Temple and Lehmann bounds for the Cornell potential for charmonium in the p wave

In the continuum in three dimensions, H = −0.625∇² + V(r), in GeV and GeV⁻¹, for two quarks of mass 1.6, with V(r) = −0.4/r + 0.15r. Bound the lowest level E with ℓ = 1, using N-term polynomials in r times r² e^(−0.7r) or in r² times r² e^(−0.1r²) as reduced radial functions. Errors are relative to the kinetic energy.

Bounds are rounded outwards (lower ones down, upper ones up), and Temple's parameter ρ is rounded down. Errors and the gap come from the printed numbers.

Temple's bound, E ≥ ⟨H⟩ − σ²/(ρ − ⟨H⟩) with σ² = ⟨H²⟩ − ⟨H⟩², follows from (H − E)(H − ρ) ≥ 0. It needs a ρ above ⟨H⟩ and no higher than the rest of this sector's spectrum. Interval arithmetic shows V + 1.25/r² ≥ 1.6915 + 0.0151704/sinh²(0.14r) − 1.5889475 sech²(0.14r). That Pöschl–Teller potential, a constant plus 0.625[α²s(s − 1)/sinh²(αr) − α²b(b + 1) sech²(αr)] with α = 0.14, s = 1.72 and b = 10.9, adds 0.625[−α²(b − s − 2n)²] to that constant for n nodes. It therefore has its second level at 1.6915 + 0.625[−(0.14·7.18)²] ≈ 1.0600, so take ρ = 1.05. For reference, node counting gives 0.67799017 < E < 0.67799018, with a kinetic energy near 0.319. The tables give the N-term Ritz upper bound, that state's variance and Temple bound, and Lehmann's lower bound. Brackets give errors from the middle of the node count's interval.

For u = r² e^(−0.7r), Hu/u = 1.35/r − 0.30625 + 0.15r. ⟨1/r⟩ = 7/20 = 0.35 and ⟨r⟩ = 25/7 ≈ 3.5714286, so ⟨H⟩ ≈ 0.7019643. The square is 1.8225/r² − 0.826875/r + 0.4987890625 − 0.091875r + 0.0225r², so ⟨H²⟩ ≈ 0.297675 − 0.289406 + 0.498789 − 0.328125 + 0.344388 ≈ 0.523321 and σ² ≈ 0.030567. Temple subtracts 0.030567/0.34804 ≈ 0.08783.
With u normalized and ru added, the matrices of 1, H and H² are S ≈ [[1, 3.57143], [3.57143, 15.3061]], H ≈ [[0.701964, 2.55217], [2.55217, 12.2385]] and G ≈ [[0.523321, 1.86402], [1.86402, 10.524]]. From the unrounded entries, Ritz's equation is λ² − 1.86321λ + 0.814357 ≈ 0. Lehmann's bound, the best Temple bound in the span, is the root below ρ of det(G − ρH − λ(H − ρS)), here λ² − 3.22724λ + 1.66849 ≈ 0.
N | Ritz | its σ² | its Temple bound | Lehmann
1 | 0.702 (7.5%) | 0.0306 | 0.614 (20%) | 0.614 (20%)
2 | 0.701 (7.2%) | 0.0371 | 0.594 (26%) | 0.646 (10%)
3 | 0.6837 (1.8%) | 0.00665 | 0.665 (4.1%) | 0.6746 (1.1%)
4 | 0.67854 (0.17%) | 0.00194 | 0.6733 (1.5%) | 0.6760 (0.62%)
6 | 0.67818 (0.060%) | 0.000563 | 0.6766 (0.44%) | 0.67760 (0.12%)
8 | 0.6779981 (0.0025%) | 0.0000709 | 0.67780 (0.060%) | 0.677923 (0.021%)
At N = 8 (90 ms), the Ritz state's innermost 1% of probability carries 79% of σ², and its outermost 1% carries 4%. The node count's ρ = 1.073 would take Lehmann's bound to 0.677959 (0.0098%).

For u = r² e^(−0.1r²), Hu/u = −0.4/r + 0.625 + 0.15r − 0.025r². ⟨1/r⟩ = 4√5/(15√π) ≈ 0.3364177, ⟨r⟩ = 8√5/(3√π) ≈ 3.364177 and ⟨r²⟩ = 25/2 = 12.5, so ⟨H⟩ ≈ 0.682559. The square is 0.16/r² − 0.5/r + 0.270625 + 0.2075r − 0.00875r² − 0.0075r³ + 0.000625r⁴, so ⟨H²⟩ ≈ 0.021333 − 0.168209 + 0.270625 + 0.698067 − 0.109375 − 0.378470 + 0.136719 ≈ 0.470690 and σ² ≈ 0.004803. Temple subtracts 0.004803/0.3674 ≈ 0.01307.
Adding r²u gives S ≈ [[1, 12.5], [12.5, 218.75]], H ≈ [[0.682559, 8.56748], [8.56748, 176.125]] and G ≈ [[0.47069, 5.94218], [5.94218, 151.088]]. From the unrounded entries, Ritz's equation is λ² − 1.77996λ + 0.749023 ≈ 0. Lehmann's is λ² − 2.039305λ + 0.9170822 ≈ 0.
N | Ritz | its σ² | its Temple bound | Lehmann
1 | 0.68256 (1.4%) | 0.00480 | 0.6694 (2.7%) | 0.6694 (2.7%)
2 | 0.68252 (1.4%) | 0.00480 | 0.6694 (2.7%) | 0.6694 (2.7%)
3 | 0.67889 (0.28%) | 0.001887 | 0.6738 (1.3%) | 0.6750 (0.94%)
4 | 0.67857 (0.18%) | 0.00147 | 0.6746 (1.1%) | 0.6751 (0.91%)
6 | 0.67818 (0.060%) | 0.000761 | 0.6761 (0.59%) | 0.6763 (0.53%)
8 | 0.678076 (0.027%) | 0.000483 | 0.6767 (0.40%) | 0.6768 (0.37%)
At N = 8 (90 ms), the Ritz state's innermost 1% of probability carries 70% of σ², and its outermost 1% carries 5%.

With ρ = 1.05, the tables give at best 0.677923 ≤ E ≤ 0.6779981, a gap of 0.024%.